Raising a 2-RDM bound without knowing the answer: two C–C π bonds and one C–O σ bond of the molecule C#COO

The molecule C₂H₂O₂ (SMILES C#COO, with its heavy atoms numbered from the left). It lies in the xy plane. Bond lengths in Å: C1–C2 1.20; C2–O3 1.29. We keep 6 electrons in 7 localized RHF/6-31G* orbitals, and freeze the other 24. Filled in the mean field: 1 = σ(C2–O3), 2 = π(C1–C2), 3 = πz(C1–C2). Empty: 4 = π*(C1–C2), 5 = πz*(C1–C2), 6 = σ*(C2–O3), 7 = outer πz(C1–C2). Outer orbitals lie beyond the valence shells.

H = Σ h_pq E_pq + ½ Σ (pq|rs)(E_pq E_rs − δ_qr E_ps), where E_pq = a_p†a_q + b_p†b_q, and a and b annihilate up and down electrons. Our bounds are for this finite model, defined by these rounded integrals, with h_pq = h_qp, (pq|rs) = (qp|rs) = (rs|pq) and all others zero. Repulsion integrals under 3 were replaced by their mean field. All energies are in millihartree.
h11 = −3542, h22 = −2523, h33 = −2473, h44 = −2181, h55 = −2220, h66 = −2230, h77 = −1366, h12 = 1, h16 = −129, h24 = 232, h35 = 249, h37 = 372, h46 = −6, h57 = −72
(11|11) = 891, (11|22) = 379, (11|33) = 351, (11|44) = 398, (11|55) = 433, (11|66) = 762, (11|77) = 299, (22|22) = 485, (22|33) = 447, (22|44) = 487, (22|55) = 449, (22|66) = 405, (22|77) = 391, (33|33) = 494, (33|44) = 455, (33|55) = 483, (33|66) = 380, (33|77) = 428, (44|44) = 517, (44|55) = 471, (44|66) = 424, (44|77) = 398, (55|55) = 511, (55|66) = 457, (55|77) = 414, (66|66) = 719, (66|77) = 323, (77|77) = 395
(12|12) = 16, (13|13) = 10, (14|14) = 18, (15|15) = 19, (16|16) = 180, (23|23) = 20, (24|24) = 134, (25|25) = 14, (26|26) = 20, (27|27) = 7, (34|34) = 14, (35|35) = 130, (36|36) = 16, (37|37) = 72, (45|45) = 20, (46|46) = 33, (47|47) = 6, (56|56) = 38, (57|57) = 44, (67|67) = 4
(11|12) = −3, (11|16) = −100, (11|24) = −124, (11|35) = −121, (11|37) = −48, (11|57) = 23, (22|16) = 65, (22|24) = −15, (22|35) = −14, (22|37) = −90, (33|16) = 63, (33|24) = 8, (33|35) = 8, (33|37) = −99, (33|57) = −11, (44|16) = 67, (44|37) = −98, (44|57) = −8, (55|16) = 62, (55|24) = −21, (55|35) = −25, (55|37) = −104, (66|16) = −48, (66|24) = −125, (66|35) = −123, (66|37) = −66, (66|57) = 31, (77|16) = 46, (77|24) = 18, (77|35) = 20, (77|37) = −75, (77|57) = −15
(12|14) = −15, (12|26) = 16, (12|46) = −21, (13|15) = −12, (13|36) = 12, (13|56) = −18, (14|26) = −17, (14|46) = 22, (15|36) = −15, (15|56) = 22, (16|24) = −31, (16|35) = −28, (16|37) = −25, (16|57) = 19, (23|27) = −3, (23|45) = 17, (24|35) = 105, (24|37) = −4, (24|57) = −43, (25|34) = 13, (25|47) = −5, (26|46) = −23, (27|45) = −4, (34|47) = −5, (35|37) = −4, (35|57) = −52, (36|56) = −22, (36|67) = −3, (37|57) = 11, (56|67) = 3

We want a good lower bound on the energy E of the lowest singlet, and will compare with a trial state only at the end. The variational 2-RDM (two-electron reduced density matrix) lower bound, or bootstrap, is a semidefinite program. Its unknowns are the one- and two-body moments (expectation values), and it minimizes ⟨H⟩ under conditions that the true state meets. The moments that it finds, the minimizer, need not be those of any state. They can be taken real, and averaged over spin rotations and the changes of orbitals' signs that leave H unchanged. We start with the sum rules ⟨N⟩ = 6, ⟨E_pq N⟩ = 6⟨E_pq⟩ and ⟨S²⟩ = 0, and with ⟨O†O⟩ ≥ 0 for every O that removes two electrons (the P condition), adds two (Q) or moves one (G). At each step we try further conditions, going on to larger ones, up to a limit, if none gains much. We shortlist them by their results, and from that list keep the cheapest that gains at least half as much as the best.

For orbital 1, say, α1 = a1†a1, β1 = b1†b1, α1′ = 1 − α1, n1 = E11, m1 = 2 − n1, S1 is its spin, and s1 and d1 project on single and double occupation. Numbers are computed in floating point unless they are called proved. Proved bounds are rounded outwards. Unproved energies and gains can be off by 1 in their last digit, as we round them so that they add up. Working uses the printed numbers, an expectation value given without working uses the unrounded moments, and a 0 may be a small number rounded.

Step 1. P, Q and G give −10675.798. We show a few of the moments, rounded, in units of 10⁻⁴.
moment | meaning | minimizer
m2 | holes in π(C1–C2) | 611
m3 | holes in πz(C1–C2) | 595
n4 | electrons in π*(C1–C2) | 592
m2n4 | holes in π(C1–C2) times electrons in π*(C1–C2) | 956
m3n5 | holes in πz(C1–C2) times electrons in πz*(C1–C2) | 908
m3n4 | holes in πz(C1–C2) times electrons in π*(C1–C2) | 309
S2·S4 | spin correlation of π(C1–C2) and π*(C1–C2) | −151
S3·S5 | spin correlation of πz(C1–C2) and πz*(C1–C2) | −148
S4·S5 | spin correlation of π*(C1–C2) and πz*(C1–C2) | −99
E42E53 | electrons from π(C1–C2) to π*(C1–C2) and from πz(C1–C2) to πz*(C1–C2) | −2975
E42² | a pair from π(C1–C2) to π*(C1–C2) | −2572
E53² | a pair from πz(C1–C2) to πz*(C1–C2) | −2471

Erdahl's T2 condition is ⟨O†O + OO†⟩ ≥ 0 for any sum O of products of a creator followed by two annihilators. The three-body terms cancel. The negative eigenvalues of the whole T2 matrix, over spin orbitals, add up to −5495 in those units, with most weight on products of the orbitals 2†15 (4%), 1†23 (3%), 3†15 (3%) and 3†16 (3%).

To find the numbered tests, we scan thousands of simple inequalities at the minimizer, and pick a few that it breaks, favouring short ones with a large estimated gain.

(1) X = β3′ + α7 − β7 takes integer values, so X(X − 1) ≥ 0.
⟨½X(X − 1)⟩ = ⟨β7 + β3′α7 − β3′β7 − α7β7⟩ = 21 + 17 − 21 − 20 = −3, which is impossible.

(2) The spin of σ(C2–O3) can't pair fully with π(C1–C2) and πz(C1–C2) at once. They have spin j ≤ 1, and its product with a spin ½ is at least −(j + 1)/2. So S1·(S2 + S3) ≥ −s1.
⟨s1 + S1·S2 + S1·S3⟩ = 10 + (−19) + (−17) = −26, which is impossible.

(3) W = S1·S2 − 2 S1·S5 vanishes unless σ(C2–O3) has an unpaired electron. If only orbital 2 has one too, W ≥ −¾, and if only 5 has, W ≥ −½. If both have, W is −¼ in the quartet and ¼ ± ½√7 in the doublets. So, rounding down, W ≥ −(9/8) s1.
⟨(9/8) s1 + S1·S2 − 2 S1·S5⟩ = (9/8)(10) + (−19) − 2(18) ≈ −44, which is impossible.

T2′ extends T2 by letting each of its two squares add its own single annihilators, on any of the same orbitals, to O. Braces limit O to some orbitals. Three sets in braces give the orbitals for each of O's three factors. Doublet or quartet limits O to that spin. We can ask that a few orbitals have a positive reduced density matrix, with only the electron numbers and spins that the other orbitals can complete. Its higher moments are new unknowns, shared with any other condition on those orbitals.
A condition's cost is its number of Lagrange multipliers: one for an equation or inequality, and r(r + 1)/2 for each spin block with r rows, which makes 3724 for P, Q and G. Its least eigenvalue is that of its matrix at the current minimizer, in the moments' units, with a row for each distinct product of operators. Its gain is the rise in the bound when we add it and solve again. A density matrix has a row for each allowed state. Higher moments are chosen to make the least eigenvalue as large as possible, even where kept conditions share them.
To search for good orbitals for a type of condition, we estimate the gains of many choices, solve with up to three of the most promising, and list the best. Other candidates may just take the orbitals of a numbered test. In all we solve with 20 conditions, and list 11.
condition | cost | least eigenvalue | gain
(1) alone | 1 | – | 0.046
(2) alone | 1 | – | 0.116
density matrix of {3,7} | 15 | −0.73 | 0.052
T2′ on {1,5} | 81 | −23 | 0.059
density matrix of {1,2,3} | 105 | −0.84 | 0.116
density matrix of {1,3,6} | 105 | −1.7 | 0.328
density matrix of {1,2,5} | 105 | −2.5 | 0.103
T2 on {2,3,4,5}†{1,6}{1,6} | 146 | −20 | 1.052
(3) for every choice of orbitals | 210 | – | 0.180
quartet T2 on {1,2,4,6} | 300 | −24 | 1.221
doublet T2 on {1,2,3}†{1}{4,5,6,7} | 300 | −23 | 0.670
We keep T2 on {2,3,4,5}†{1,6}{1,6}, and the bound rises to −10674.746.

Step 2. The unit is now 10⁻⁵. From here on we mostly pick moments that have changed a lot, or that a test below depends on.
moment | meaning | last minimizer | minimizer
m1 | holes in σ(C2–O3) | 1298 | 1171
n5n6 | electrons in πz*(C1–C2) times electrons in σ*(C2–O3) | 1052 | 821
n6n7 | electrons in σ*(C2–O3) times electrons in outer πz(C1–C2) | 164 | 485
S1·S5 | spin correlation of σ(C2–O3) and πz*(C1–C2) | 184 | 93
E62² | a pair from π(C1–C2) to σ*(C2–O3) | −3210 | −5245

T1 is like T2, but for products of three annihilators. The negative eigenvalues of T1 add up to −6625, led by 156 (11%), 146 (7%), 145 (6%) and 227 (4%). Those of T2 add up to −40829, led by 2†15 (3%), 5†27 (2%), 4†27 (2%) and 2†16 (2%).

(4) X = β5 + β6 − α1′ takes integer values, so X(X − 1) ≥ 0.
⟨½X(X − 1)⟩ = ⟨α1′ − α1′β5 − α1′β6 + β5β6⟩ = 586 − 293 − 562 + 199 = −70, which is impossible.

(5) The spin of π(C1–C2) can couple to σ(C2–O3) only while that holds one electron, and S1·S2 is −¾ in a singlet and ¼ in a triplet. So S1·S2 ≥ −¾ s1.
⟨¾ s1 + S1·S2⟩ = ¾(99) + (−120) ≈ −46, which is impossible.

Occupation probabilities are only the diagonal of a density matrix: each pattern of up and down electrons on the orbitals gets a nonnegative probability.
We solve with 26 conditions, and list 12.
condition | cost | least eigenvalue | gain
density matrix of {1,2} | 15 | −7.7 | 0.047
occupation probabilities of {1,2,6} | 36 | −1.9 | 0.047
density matrix of {1,2,6} | 105 | −11 | 0.322
density matrix of {1,5,6} | 105 | −11 | 0.231
(4) for every choice of orbitals | 105 | – | 0.123
doublet T2 on {1,2,6}†{1}{2,4,6} | 171 | −161 | 0.233
quartet T2 on {1,2,4,6} | 300 | −181 | 0.568
T2′ on {1,2,6} | 606 | −85 | 0.122
T1 on {1,2,4,5,6} | 875 | −189 | 0.904
quartet T2 on {1,2,3,4,6}†{1,3,5,6}{2,3,5,6} | 1275 | −114 | 1.185
T1 on {2,3,6}{1,2,3,4,5}{1,3,4,5,6} | 2143 | −258 | 1.824
T2′ on {1,2,4,6}†{1,2,4}{2,4,6} | 2380 | −370 | 0.798
We keep quartet T2 on {1,2,3,4,6}†{1,3,5,6}{2,3,5,6}, and the bound rises to −10673.561.

Step 3. The unit is now 10⁻⁴.
moment | meaning | last minimizer | minimizer
m1n4 | holes in σ(C2–O3) times electrons in π*(C1–C2) | 95 | 39
S2·S3 | spin correlation of π(C1–C2) and πz(C1–C2) | −75 | −56
S4·S7 | spin correlation of π*(C1–C2) and outer πz(C1–C2) | −1 | 8
E42² | a pair from π(C1–C2) to π*(C1–C2) | −2542 | −2570
E53² | a pair from πz(C1–C2) to πz*(C1–C2) | −2443 | −2472

The negative eigenvalues of T1 add up to −402, led by 335 (6%), 345 (6%), 224 (5%) and 136 (5%). Those of T2 add up to −2805, led by 4†27 (3%), 5†27 (3%), 4†24 (3%) and 2†35 (2%).

(6) The spin of π*(C1–C2) can couple to outer πz(C1–C2) only while that holds one electron. So S4·S7 ≤ ¼ s7.
⟨¼ s7 − S4·S7⟩ = ¼(7) − 8 = −6.25, which is impossible.

We solve with 17 conditions, and list 11.
condition | cost | least eigenvalue | gain
density matrix of {4,7} | 15 | −3.1 | 0.058
occupation probabilities of {1,2,6} | 36 | −0.18 | 0.090
(6) for every choice of orbitals | 42 | – | 0.062
T2′ on {1,4,6} | 606 | −3.6 | 0.216
density matrices of {1,2,4,6} and {2,3,4,5} | 1804 | −0.75 | 1.438
doublet T2 on {2,3,4,5}†{2,4,5}{2,3,4,5} | 1830 | −26 | 0.461
T1 on {2,3,6}{1,2,3,4,5}{1,3,4,5,6} | 2143 | −18 | 0.761
quartet T2 on {3,4,5,6,7}†{2,3,4,5}{3,4,5,6,7} | 2485 | −17 | 0.517
doublet T2 on {3,4,5,7}†{2,3,4,5,7}{2,3,4,5,7} | 5050 | −24 | 0.592
T2′ on {3,4,5,7}†{2,3,4,5,7}{2,3,4,5,7} | 6925 | −34 | 0.931
all of T1 | 6958 | −25 | 1.478
The last addition has raised the gain of the occupation probabilities of {1,2,6} from 0.047 to 0.090. We keep the density matrices of {1,2,4,6} and {2,3,4,5}, and the bound rises to −10672.123.

Step 4. The unit is now 10⁻⁵.
moment | meaning | last minimizer | minimizer
d6 | σ*(C2–O3) doubly occupied | 523 | 484
m1m2 | holes in σ(C2–O3) times holes in π(C1–C2) | 840 | 186
m2n6 | holes in π(C1–C2) times electrons in σ*(C2–O3) | 1073 | 236
E65² | a pair from πz*(C1–C2) to σ*(C2–O3) | 476 | 501
E53E24 | electrons from πz(C1–C2) to πz*(C1–C2) and from π*(C1–C2) to π(C1–C2) | 7193 | 6732

The negative eigenvalues of T1 add up to −2143, led by 127 (17%), 156 (7%), 136 (6%) and 336 (5%). Those of T2 add up to −14962, led by 6†27 (4%), 6†17 (3%), 6†16 (3%) and 7†35 (2%).

(7) This tests the amplitude for moving a pair from πz*(C1–C2) to σ*(C2–O3) with the T1 operators u = a1a6b6, v = a1a4b4 and w = a1a5b5, writing (u,v) for ⟨u†v + vu†⟩.
(u,u) = ⟨α1α6β6 + α1′α6′β6′⟩ = ⟨α1′ − α1′α6 − α1′β6 + α6β6⟩ = 584 − 538 − 513 + 484 = 17
(v,v) = ⟨α1α4β4 + α1′α4′β4′⟩ = ⟨α1′ − α1′α4 − α1′β4 + α4β4⟩ = 584 − 50 − 47 + 1676 = 2163
(w,w) = ⟨α1α5β5 + α1′α5′β5′⟩ = ⟨α1′ − α1′α5 − α1′β5 + α5β5⟩ = 584 − 154 − 153 + 1581 = 1858
(u,v) = ⟨a6†b6†b4a4⟩ = 173
(u,w) = ⟨a6†b6†b5a5⟩ = 250
(v,w) = ⟨a5†b5†b4a4⟩ = 341
For O = 12u − v − w, (O,O) = 144(17) + 2163 + 1858 − 24(173) − 24(250) + 2(341) = −3001, which is impossible.

We solve with 12 conditions, and list 9.
condition | cost | least eigenvalue | gain
(7) alone | 1 | – | 0.077
(7) with any coefficients | 6 | −23 | 0.086
density matrices of all pairs | 315 | −6.2 | 0.004
density matrices of {1,3,6}, {1,5,6}, {1,6,7} and {3,6,7} | 420 | −11 | 0.178
density matrix of {1,3,5,6} | 902 | −4.6 | 0.509
quartet T2 on {3,4,5,6,7}†{2,4,7}{1,3,4,5,6,7} | 2850 | −136 | 0.270
T2 on {1,5,6,7}†{1,3,7}{5,6,7} | 2874 | −118 | 0.068
all of T1 | 6958 | −140 | 0.650
T2′ on {1,2,3,4,5,6,7}†{1,2,3,5}{3,5,6,7} | 26341 | −307 | 0.991
We keep the density matrix of {1,3,5,6}, and the bound rises to −10671.614.

Step 5.
moment | meaning | last minimizer | minimizer
n7 | electrons in outer πz(C1–C2) | 399 | 373
m1m3 | holes in σ(C2–O3) times holes in πz(C1–C2) | 964 | 249
m3n6 | holes in πz(C1–C2) times electrons in σ*(C2–O3) | 1014 | 301
S6·S7 | spin correlation of σ*(C2–O3) and outer πz(C1–C2) | −11 | 39
E41² | a pair from σ(C2–O3) to π*(C1–C2) | −1213 | −1852

The negative eigenvalues of T2 add up to −7132, led by 7†27 (4%), 7†35 (4%), 5†27 (4%) and 7†47 (3%).

(8) W = S3·S7 − S6·S7 vanishes unless outer πz(C1–C2) has an unpaired electron. If only orbital 3 has one too, W ≥ −¾, and if only 6 has, W ≥ −¼. If both have, W is 0 in the quartet and ±½√3 in the doublets. So, rounding down, W ≥ −⅞ s7.
⟨⅞ s7 + S3·S7 − S6·S7⟩ = ⅞(57) + (−52) − 39 ≈ −41, which is impossible.

(9) The spin of outer πz(C1–C2) can't pair fully with π(C1–C2) and πz(C1–C2) at once. They have spin j ≤ 1. So S7·(S2 + S3) ≥ −s7.
⟨s7 + S2·S7 + S3·S7⟩ = 57 + (−34) + (−52) = −29, which is impossible.

We solve with 11 conditions, and list 9.
condition | cost | least eigenvalue | gain
(8) alone | 1 | – | 0.059
occupation probabilities of {3,6,7} | 36 | −0.38 | 0.009
(9) for every choice of orbitals | 105 | – | 0.032
density matrix of {2,3,7} | 105 | −2.7 | 0.230
density matrix of {3,6,7} | 105 | −4.3 | 0.156
density matrices of all pairs | 315 | −12 | 0.058
density matrices of {1,3,7}, {1,6,7}, {3,6,7} and {5,6,7} | 420 | −4.8 | 0.185
quartet T2 on {1,2,3,4,5,7}†{1,3,4,5,6,7}{2,3,4,5,6,7} | 8001 | −139 | 0.480
T2 on {2,3,4,5,6,7}†{2,3,4,5}{3,4,5,6,7} | 20961 | −158 | 0.433
The last addition has raised the gain of the density matrices of all pairs from 0.004 to 0.058. We keep quartet T2 on {1,2,3,4,5,7}†{1,3,4,5,6,7}{2,3,4,5,6,7}, and the bound rises to −10671.134.

Step 6.
moment | meaning | last minimizer | minimizer
d5 | πz*(C1–C2) doubly occupied | 1555 | 1506
d6 | σ*(C2–O3) doubly occupied | 482 | 472
m2n7 | holes in π(C1–C2) times electrons in outer πz(C1–C2) | 323 | 144
S6·S7 | spin correlation of σ*(C2–O3) and outer πz(C1–C2) | 39 | 2
E53E24 | electrons from πz(C1–C2) to πz*(C1–C2) and from π*(C1–C2) to π(C1–C2) | 6672 | 6579

The negative eigenvalues of T1 add up to −143, led by 335 (17%), 137 (15%), 166 (13%) and 224 (11%). Those of T2 add up to −1298, led by 4†24 (7%), 6†37 (6%), 5†35 (5%) and 7†37 (3%).

(10) This tests the amplitude for moving a pair from π*(C1–C2) to σ*(C2–O3) with the T1 operators u = a1a6b6, v = a1b1a6, w = a1a4b4 and x = a1a5b5.
(u,u) = ⟨α1α6β6 + α1′α6′β6′⟩ = ⟨α1′ − α1′α6 − α1′β6 + α6β6⟩ = 18
(v,v) = ⟨α1β1α6 + α1′β1′α6′⟩ = ⟨α6 + α1′β1′ − α1′α6 − β1′α6⟩ = 19
(w,w) = ⟨α1α4β4 + α1′α4′β4′⟩ = ⟨α1′ − α1′α4 − α1′β4 + α4β4⟩ = 2147
(x,x) = ⟨α1α5β5 + α1′α5′β5′⟩ = ⟨α1′ − α1′α5 − α1′β5 + α5β5⟩ = 1990
(u,v) = ⟨b6†b1α1′ − b6†b1α6⟩ = −2
(u,w) = ⟨a6†b6†b4a4⟩ = 169
(u,x) = ⟨a6†b6†b5a5⟩ = 155
(v,w) = ⟨−a4†b4†b1a6⟩ = 3
(v,x) = ⟨−a5†b5†b1a6⟩ = 5
(w,x) = ⟨a5†b5†b4a4⟩ = 361
For O = 16u + 2v − w − x, (O,O) = 256(18) + 4(19) + 2147 + 1990 + 64(−2) − 32(169) − 32(155) − 4(3) − 4(5) + 2(361) = −985, which is impossible.

condition | cost | least eigenvalue | gain
(10) with any coefficients | 10 | −3.5 | 0.007
T1 on {1}{4,5,6}{1,4,5,6} | 84 | −3.5 | 0.007
doublet T2 on {2,3,4,5,7}†{2,3,5,7}{2,3,4,5,7} | 7260 | −31 | 0.093
T2 on {2,3,4,5,7}†{2,3,5,7}{2,3,4,5,7} | 8535 | −31 | 0.093
quartet T2 | 10878 | −11 | 0.041
We keep doublet T2 on {2,3,4,5,7}†{2,3,5,7}{2,3,4,5,7}, and the bound rises to −10671.041.

We stop here, as the conditions' gains have become small next to their total so far.

How much is still missing? The bound has risen by 4.757, while the sum of T2's negative eigenvalues, in units of 10⁻⁴, has gone from −5495 to −95. But that sum can't see what T2 itself misses, so a small one doesn't mean a small gap. To know, we need an upper bound.
A configuration lists the number of electrons in each orbital. The upper bound comes from a trial state, here the lowest singlet eigenvector, at −10670.004. Its main configurations, with their weights rounded down, are 2220000 94.1%, 2111100 1.9%, 2022000 1.4%, 2200200 1.3%, 0220020 0.42%, 2200002 0.12%. So the gap was 5.794 and is now 1.037, with 82% of it closed.

These six additions cost 19388. Leaving out each addition in turn would lose 0.000, 0.000, 0.768, 0.250, 0.188 and 0.093. So quartet T2 on {1,2,3,4,6}†{1,3,5,6}{2,3,5,6}, for one, could now be dropped. For comparison, P, Q and G would leave 2.109 with all of T1 at a cost of 6958, or 0.404 with all of T2′ at a cost of 74781.

For the conditions that we kept, the Lagrange multipliers write H as a constant plus terms with nonnegative expectation values (a sum-of-squares certificate, too long to print). Rounding them and the trial state, checking in exact arithmetic and rounding the result outwards proves −10671.042 ≤ E ≤ −10670.004.
Evaluating the certificate in the trial state shows where the remaining gap is, rounded so as to add up: 0.051 in P, 0.010 in Q, 0.297 in G, 0.303 in the density matrices of {1,2,4,6} and {2,3,4,5}, 0.067 in the density matrix of {1,3,5,6}, 0.119 in quartet T2 on {1,2,3,4,5,7}†{1,3,4,5,6,7}{2,3,4,5,6,7} and 0.190 in doublet T2 on {2,3,4,5,7}†{2,3,5,7}{2,3,4,5,7}. The other conditions have under 0.001 each.